Ten strictly correlated electrons in a dome-shaped dot

In the continuous plane, ten electrons have a density ρ ∝ (1 − r²/4) for r < 2. Pairs at distance d repel with w = 1/d − 1/√(d² + 4). V is the least mean repulsion of any plan, a joint distribution of the 10 positions with density ρ.

Bounds on V are rounded outwards (lower ones down, upper ones up), and percentages come from the printed numbers unless stated otherwise.

A first bound uses only ∫r²ρ = 10·(4/3) = 40/3. As Σ_{i<j} d² = 10Σ|r_i|² − |Σr_i|², the mean d² of the 45 pairs is at most (2/9)·(40/3) ≈ 2.96, and since w is falling and convex in d², V is at least 45 times w at that d²: V ≥ 9.0.

Upper bounds. The mean number N(r) within r is 1, 2, … at r = 0.453, 0.650, 0.808, 0.950, 1.08, 1.21, 1.35, 1.49, 1.65. Cut ρ into 2000 thin annuli of equal weight, deal them into 200 equally likely configurations, optimize each one's angles and rotate it at random. Placing electrons at N(r) = t, 1 + t, 2 + t, … for 0 < t < 1 gives V ≤ 14.9960, the zigzag t, 2 − t, 2 + t, 4 − t, 4 + t, … gives 14.9163, and annealing the deal gives 14.8808 (9 s).

Lower bounds. Suppose w ≥ g = u(r) + u(r′) + Σ_{l≤L} K_l(r, r′) cos lθ at all radii and mutual angles θ, where each kernel K_l is positive semidefinite. Summed over all pairs and self-pairs, its term is a sum of squared multipole moments, which average at least those of ρ (zero for l > 0). So V ≥ 9∫ρu + ½∬ρρK₀ − ½Σ∫ρK_l(r, r). A semidefinite program finds g in 18 radial splines, and interval arithmetic checks it everywhere, lowering it slightly where needed. Gaps to the best plan are relative to its repulsion:
L | unknowns | V ≥ | gap | time | g at r = r′ = 1.1
0 | 171 | 7.5970 | 49% | 5 s | 0.118
1 | 342 | 11.9516 | 20% | 6 s | 0.244 + 0.190 cos θ
2 | 513 | 13.8252 | 7.1% | 7 s | 0.342 + 0.340 cos θ + 0.116 cos 2θ
3 | 684 | 14.5691 | 2.1% | 8 s | 0.409 + 0.442 cos θ + 0.193 cos 2θ + 0.063 cos 3θ
4 | 855 | 14.8018 | 0.53% | 9 s | 0.451 + 0.505 cos θ + 0.243 cos 2θ + 0.100 cos 3θ + 0.029 cos 4θ
6 | 1197 | 14.8547 | 0.18% | 12 s | 0.474 + 0.542 cos θ + 0.273 cos 2θ + 0.123 cos 3θ + 0.045 cos 4θ + 0.011 cos 5θ
8 | 1539 | 14.8552 | 0.17% | 16 s | 0.474 + 0.542 cos θ + 0.274 cos 2θ + 0.124 cos 3θ + 0.045 cos 4θ + 0.011 cos 5θ
Terms of g under 0.0005 in size are left out.

So 14.8552 ≤ V ≤ 14.8808. What follows is uncertified. In the best plan, multipole fluctuations account for 3% of the unrounded gap (l = 0), 10% (l = 1), 10% (l = 2), 9% (l = 3), 3% (l = 4) and 3% (l = 5). The rest is any other l, w − g on the plan's pairs, and discretization.

The bound's derivative approximates the Kantorovich potential v = δV/δρ; a trap −v would balance the repulsion. The last three columns are averages over the best plan, for an electron at r and for the count within r:
r | N(r) | ρ | v − v(1.9) | outward force | distance to nearest neighbour | count's variance
0.2 | 0.20 | 1.6 | 3.80 | 0.82 | 0.85 | 0.16
0.35 | 0.60 | 1.5 | 3.65 | 1.3 | 0.84 | 0.24
0.57 | 1.56 | 1.5 | 3.31 | 1.9 | 0.84 | 0.45
0.74 | 2.55 | 1.4 | 2.95 | 2.4 | 0.86 | 0.39
0.89 | 3.57 | 1.3 | 2.56 | 2.9 | 0.86 | 0.30
1 | 4.38 | 1.2 | 2.25 | 2.9 | 0.91 | 1.03
1.1 | 5.13 | 1.1 | 1.95 | 3.0 | 0.89 | 0.12
1.3 | 6.66 | 0.92 | 1.37 | 2.8 | 0.96 | 0.37
1.4 | 7.40 | 0.81 | 1.09 | 2.6 | 1.0 | 0.44
1.6 | 8.70 | 0.57 | 0.598 | 2.3 | 1.1 | 0.41
1.7 | 9.23 | 0.44 | 0.382 | 2.0 | 1.1 | 0.25
1.9 | 9.90 | 0.16 | 0 | 1.7 | 1.3 | 0.09

How closely the rounded series for g follow w at r = r′ = 1.1 (rounded and not yet lowered, they can slightly exceed it):
θ | w | L = 1 | L = 2 | L = 4 | L = 8
15° | 2.987 | 0.428 | 0.771 | 1.234 | 1.348
30° | 1.275 | 0.409 | 0.694 | 0.995 | 1.048
45° | 0.727 | 0.378 | 0.582 | 0.708 | 0.717
60° | 0.471 | 0.339 | 0.454 | 0.468 | 0.467
75° | 0.331 | 0.293 | 0.330 | 0.315 | 0.322
90° | 0.248 | 0.244 | 0.226 | 0.237 | 0.245
105° | 0.196 | 0.195 | 0.154 | 0.195 | 0.196
120° | 0.163 | 0.149 | 0.114 | 0.163 | 0.162
150° | 0.128 | 0.079 | 0.106 | 0.121 | 0.129
180° | 0.118 | 0.054 | 0.118 | 0.118 | 0.116

Each program's dual is a relaxed pair distribution. In any plan 10 + 2⟨Σ_{i<j} cos lθ⟩ is a mean square, but these distributions need to keep it nonnegative only for l ≤ L:
l | L = 1 | L = 2 | L = 4 | L = 8 | plan
1 | 0.5 | 0.1 | 0.1 | 0.1 | 0.1
2 | −74 | 1.9 | 0.3 | 0.3 | 0.3
3 | 36 | −64 | 4 | 4 | 4
4 | 81 | 43 | 1.9 | 2.9 | 1.1
5 | −29 | 14 | −31 | 0.8 | 0.9
6 | −44 | 61 | 59 | 9 | 4

Some of the plan's configurations, as radii and angles from the outermost, with their repulsion before rounding:
1.9 at 0°, 1.7 at 140°, 1.5 at 70°, 1.2 at 225°, 1.1 at 275°, 0.90 at 326°, 0.85 at 176°, 0.78 at 31°, 0.74 at 107°, 0.14 at 257°: repulsion 14.7
1.8 at 0°, 1.6 at 130°, 1.4 at 64°, 1.3 at 217°, 1.2 at 268°, 0.98 at 319°, 0.86 at 170°, 0.71 at 21°, 0.66 at 101°, 0.25 at 251°: repulsion 14.8
1.7 at 0°, 1.6 at 124°, 1.4 at 65°, 1.3 at 271°, 1.2 at 220°, 0.99 at 170°, 0.90 at 318°, 0.66 at 23°, 0.60 at 108°, 0.32 at 243°: repulsion 14.9
1.7 at 0°, 1.5 at 110°, 1.4 at 261°, 1.2 at 56°, 1.2 at 210°, 1.1 at 160°, 1.1 at 310°, 0.63 at 6°, 0.50 at 106°, 0.38 at 247°: repulsion 15.1
1.7 at 0°, 1.5 at 106°, 1.4 at 258°, 1.1 at 206°, 1.1 at 54°, 1.1 at 157°, 1.1 at 307°, 0.61 at 2°, 0.46 at 108°, 0.43 at 248°: repulsion 15.1